Counting the levels of AlHe¹⁴⁺ under −3.125 at R = 1.2

An electron in ℝ³ has H = −½Δ − 13/r_A − 2/r_B in atomic units, with A and B fixed 1.2 apart. How many states, not counting spin, lie below E = −3.125?

Intervals for energies are rounded outwards (lower ends down, upper ends up). The percentage comes from the printed numbers.

The united atom, of charge 15, has n < 6 there, or 1 + 4 + 9 + 16 + 25 = 55 states. The classical phase space holds 70.0. None of this is a proof.

With ξ = (r_A+r_B)/1.2, η = (r_B−r_A)/1.2 and axial angular momentum ±m, 2r_Ar_B(H + 3.125) splits into
X = −∂(ξ²−1)∂ + m²/(ξ²−1) + 2.25(ξ²−1) − 18ξ and Y = −∂(1−η²)∂ + m²/(1−η²) + 2.25(1−η²) − 13.2η.
Its positive prefactor keeps the number of negative directions, so each pair of eigenvalues with αᵢ + βⱼ < 0 is one level under −3.125, whose united-atom name has l = j+m and n = i+l+1. On Laguerre and Legendre series X and Y are diagonal plus squares. Dropping all squares gives αᵢ ≥ 3(2i+m+1) − m²/4 − 48 and βⱼ ≥ l(l+1) − 13.2. Keeping the squares among the first N and L coefficients raises these floors, and setting the other coefficients to zero gives ceilings. That brackets the number of levels at each m:
N | L | m=0 | m=1 | m=2 | m=3 | m=4 | m≥5 | states | time
0 | 0 | 0–53 | 0–40 | 0–27 | 0–19 | 0–12 | 0–8 | 0–265 | 1 ms
2 | 3 | 6–46 | 5–33 | 5–22 | 3–12 | 1–4 | 0–1 | 34–190 | 9 ms
3 | 5 | 12–37 | 9–23 | 6–14 | 3–6 | 1 | 0 | 50–125 | 10 ms
4 | 7 | 16–29 | 12–20 | 8–11 | 3–4 | 1 | 0 | 64–101 | 10 ms
5 | 9 | 18–26 | 13–17 | 8–9 | 3 | 1 | 0 | 68–86 | 20 ms
6 | 12 | 18–23 | 13–15 | 8 | 3 | 1 | 0 | 68–77 | 20 ms
8 | 16 | 18–19 | 13 | 8 | 3 | 1 | 0 | 68–69 | 30 ms
12 | 22 | 18 | 13 | 8 | 3 | 1 | 0 | 68 | 40 ms

Here are the eigenvalues, each certified to a unit in its last place, and the last β with which each α has a negative sum. All of them grow with m, so the first empty m ends the list.
m = 0: α = −32.51, −23.34, −16.73, −9.52, 0.20, 11.90, …; β = −7.89, 2.08, 9.68, 15.16, 22.25, 31.86, 43.64, …. −32.51 pairs up to 31.86 (1sσ to 6hσ); −23.34 pairs up to 22.25 (2sσ to 6gσ); −16.73 pairs up to 15.16 (3sσ to 6fσ); −9.52 pairs up to 2.08 (4sσ, 5pσ); 0.20 pairs up to −7.89 (5sσ).
m = 1: α = −32.39, −22.85, −14.60, −5.52, 5.37, …; β = −2.17, 6.92, 14.35, 22.12, 31.82, 43.63, …. −32.39 pairs up to 31.82 (2pπ to 6hπ); −22.85 pairs up to 22.12 (3pπ to 6gπ); −14.60 pairs up to 14.35 (4pπ to 6fπ); −5.52 pairs up to −2.17 (5pπ).
m = 2: α = −32.05, −21.87, −12.28, −1.79, …; β = 4.21, 13.11, 21.75, 31.71, 43.61, …. −32.05 pairs up to 31.71 (3dδ to 6hδ); −21.87 pairs up to 21.75 (4dδ to 6gδ); −12.28 pairs up to 4.21 (5dδ).
m = 3: α = −31.524, −20.616, −9.860, …; β = 11.618, 21.179, 31.535, …. −31.524 pairs up to 21.179 (4fφ, 5gφ); −20.616 pairs up to 11.618 (5fφ).
m = 4: α = −30.8, −19.2, …; β = 20.4, 31.3, …. −30.8 pairs up to 20.4 (5gγ).
m = 5: α = −30.0, …; β = 30.9, …. No sum is negative.
That makes exactly 18 + 2×(13 + 8 + 3 + 1) = 68 states.

Compared with the united atom, 6gδ, 6fσ, 6hπ, 6hσ, 6fπ, 6hδ, 6gπ and 6gσ have sunk below −3.125. As 68 > 55, merging the nuclei, which does bound the ground state from below, fails for excited ones. The last level in is 6gδ, in [−3.13882, −3.13881], and the first out is 6hφ, in [−3.12401, −3.12400]. Phase space was 2.9% too high.

At R = 2.4, X's last terms become 9(ξ²−1) − 36ξ, and Y's 9(1−η²) − 26.4η.
m = 0: α = −40.24, −32.54, −22.38, −8.73, 7.61, 26.28, …; β = −17.69, −1.23, 12.46, 22.54, 29.04, 37.36, 48.54, …. −40.24 pairs up to 37.36 (1sσ to 6hσ); −32.54 pairs up to 29.04 (2sσ to 6gσ); −22.38 pairs up to 12.46 (3sσ to 5dσ); −8.73 pairs up to −1.23 (4sσ, 5pσ); 7.61 pairs up to −17.69 (5sσ).
m = 1: α = −39.3, −29.0, −16.5, −1.4, 16.2, …; β = −8.7, 6.5, 18.8, 28.2, 37.3, 48.5, …. −39.3 pairs up to 37.3 (2pπ to 6hπ); −29.0 pairs up to 28.2 (3pπ to 6gπ); −16.5 pairs up to 6.5 (4pπ, 5dπ); −1.4 pairs up to −8.7 (5pπ).
m = 2: α = −37.6, −25.2, −10.9, 5.7, …; β = 0.7, 14.9, 26.4, 36.9, 48.4, …. −37.6 pairs up to 36.9 (3dδ to 6hδ); −25.2 pairs up to 14.9 (4dδ, 5fδ); −10.9 pairs up to 0.7 (5dδ).
m = 3: α = −35.4, −21.3, −5.4, …; β = 10.7, 24.2, 36.1, …. −35.4 pairs up to 24.2 (4fφ, 5gφ); −21.3 pairs up to 10.7 (5fφ).
m = 4: α = −32.8, −17.2, …; β = 21.6, 35.0, …. −32.8 pairs up to 21.6 (5gγ).
m = 5: α = −30.0, …; β = 33.5, …. No sum is negative.
That makes exactly 17 + 2×(12 + 7 + 3 + 1) = 63 states. From R = 1.2, the list loses 6gδ, 6fπ and 6fσ.

At R = 4.8, X's last terms become 36(ξ²−1) − 72ξ, and Y's 36(1−η²) − 52.8η.
m = 0: α = −66.6, −50.5, −29.2, −4.0, 24.5, 55.8, …; β = −37.8, −9.1, 16.3, 37.7, 53.0, 58.4, 67.8, …. −66.6 pairs up to 58.4 (1sσ to 6hσ); −50.5 pairs up to 37.7 (2sσ to 5fσ); −29.2 pairs up to 16.3 (3sσ to 5dσ); −4.0 pairs up to −9.1 (4sσ, 5pσ); 24.5 pairs up to −37.8 (5sσ).
m = 1: α = −60.2, −41.0, −17.5, 9.4, 39.3, …; β = −22.6, 4.5, 28.1, 47.1, 59.2, 67.9, …. −60.2 pairs up to 59.2 (2pπ to 6hπ); −41.0 pairs up to 28.1 (3pπ to 5fπ); −17.5 pairs up to 4.5 (4pπ, 5dπ); 9.4 pairs up to −22.6 (5pπ).
m = 2: α = −53.2, −31.4, −6.0, 22.6, …; β = −7.2, 18.4, 40.1, 56.9, …. −53.2 pairs up to 40.1 (3dδ to 5gδ); −31.4 pairs up to 18.4 (4dδ, 5fδ); −6.0 pairs up to −7.2 (5dδ).
m = 3: α = −45.7, −21.8, 5.5, …; β = 8.6, 32.6, 52.6, …. −45.7 pairs up to 32.6 (4fφ, 5gφ); −21.8 pairs up to 8.6 (5fφ).
m = 4: α = −38.0, −12.0, …; β = 24.7, 47.2, …. −38.0 pairs up to 24.7 (5gγ).
m = 5: α = −30.0, …; β = 41.3, …. No sum is negative.
That makes exactly 16 + 2×(11 + 6 + 3 + 1) = 58 states. From R = 1.2, the list loses 6hδ, 6gδ, 6gπ, 6gσ, 6fπ and 6fσ.